Lowest energy at 3 flux quanta per cell in a square lattice with plane group p4

A spinless charge in the infinite plane has H = (−i∇ − A)² + V, with

V = −0.5 C₁ − 0.3 C₂
C₁ = cos x + cos y
C₂ = cos(3x + y) + cos(x − 3y)

Lengths are in units of a/2π and energies of (2πħ/a)²/2m, for a square of side a. Reciprocal vectors G = (h, j) have integer entries, and |G|² = h² + j². The field B = curl A is uniform, and B times the cell's area is 2π × 3. Bound the bottom E₀ of the spectrum.

Bounds are rounded outwards (lower ones down, upper ones up) unless marked ≈, and the factors exp(−X/2) and √(1 − exp(−X)) below are rounded up. Percentages come from the printed numbers.

The cell's area is 4π², so B ≈ 0.4774648, and without V the Landau levels are (2n + 1)B. Term by term, V ≥ v = −(0.5×2 + 0.3×2) = −1.6. Hence E₀ ≥ B + v ≥ −1.123. By the diamagnetic inequality, E₀ is also at least its value with no field, which plane waves put above −0.239. To mix the two, let K = (−i∇ − A)² ≥ B and write H = 0.4K + (0.6K + V). The bracket is at least the bottom of −0.6∇² + V, which plane waves put above −0.360. So E₀ ≥ 0.4B − 0.360 ≥ −0.170, better than either.

Let P project on the lowest Landau level. It turns a wave exp(iG·r) into exp(−X/2) times a unitary, with X = |G|²/2B. These are the waves of V and V²:

wave | G² | sum of coefficients' sizes ≤ | X | exp(−X/2) ≤
C₁ | 1 | 2 | 1.047 | 0.593
C₂ | 10 | 2 | 10.5 | 0.006
C₃ = cos x cos y | 2 | 1 | 2.094 | 0.351
C₄ = cos 2x + cos 2y | 4 | 2 | 4.19 | 0.124
C₅ = cos(2x + y) + cos(x − 2y) | 5 | 2 | 5.24 | 0.073
C₆ = cos 3x + cos 3y | 9 | 2 | 9.425 | 0.009
C₇ = cos(3x + 2y) + cos(2x − 3y) | 13 | 2 | 13.6 | 0.002
C₈ = cos(4x + y) + cos(x − 4y) | 17 | 2 | 17.8 | 0.001
C₉ = cos(4x − 2y) + cos(2x + 4y) | 20 | 2 | 20.9 | 0.001
C₁₀ = cos(6x + 2y) + cos(2x − 6y) | 40 | 2 | 41.9 | 0.001

So ‖PVP‖ ≤ 1×0.593 + 0.6×0.006 = 0.5966. Each wave leaks out of the level with amplitude √(1 − exp(−X)), so the squared coupling to higher levels is at most (1×0.806 + 0.6×1)² ≤ 1.977. It's also at most ‖PV²P‖, and
V² = 0.34 + 0.5 C₃ + 0.125 C₄ + 0.15 C₅ + 0.15 C₆ + 0.15 C₇ + 0.15 C₈ + 0.09 C₉ + 0.045 C₁₀
makes that at most 0.34 + 0.5×0.351 + 0.25×0.124 + 0.3×0.073 + 0.3×0.009 + 0.3×0.002 + 0.3×0.001 + 0.18×0.001 + 0.09×0.001 ≤ 0.573. The two blocks of H are at least B − 0.5966 ≥ −0.1192 and 3B + v ≥ −0.1677. The 2×2 matrix with that diagonal and squared coupling 0.573 gives E₀ ≥ −0.901, which is no improvement. From above, the level's Gaussian state damps each wave by exp(−X). Centred at (0, 0)π, where C₁ ≈ 2.00 and C₂ ≈ 2.00, it gives E₀ ≤ 0.127.

The unitaries for (1, 0) and (0, 1) commute up to exp(±2πi × 1/3), so they reduce to 3×3 clock and shift matrices, times phases exp(iθ₁) and exp(iθ₂). Now let P keep N levels. At each θ, Ritz's method gives an upper bound. Any E < (2N + 1)B + v is a lower one if no eigenvalue falls below it on subtracting [PV²P − (PVP)²]/[(2N + 1)B + v − E] (Schur). The best state's energy is stationary in θ, so a grid of half-spacing δ misses it by at most ½Σ|V(G)|(|h| + |j|)²δ² ≈ 5.30δ², an allowance that the lower bounds include.

N | (2N + 1)B + v | E₀ ≥ | E₀ ≤ | width/(B − E₀) | allowance for θ | time
1 | −0.17 | −0.614 | 0.076 | 136% | 0.018 | 0.2 s
2 | 0.79 | −0.186 | 0.025 | 42% | 0.0020 | 0.7 s
4 | 2.70 | −0.056 | −0.014 | 8.3% | 0.00022 | 3.0 s
8 | 6.52 | −0.035 | −0.021 | 2.8% | 0.00022 | 3.7 s
20 | 17.98 | −0.029573 | −0.029485 | 0.017% | 2.5×10⁻⁵ | 15 s

So −0.029573 ≤ E₀ ≤ −0.029485, and the lattice lowers the energy by between 0.506949 and 0.507038. The lowest level's upper bound alone finds 79% of the proved 0.506949. At other fields:

flux quanta | B | E₀ | B − E₀
0 | 0 | [−0.239, −0.238] | [0.238, 0.239]
2 | 0.3183 | [−0.123, −0.120] | [0.438, 0.442]
3 | 0.4774648 | [−0.029573, −0.029485] | [0.506949, 0.507038]
6 | 0.9549 | [0.291, 0.293] | [0.661, 0.664]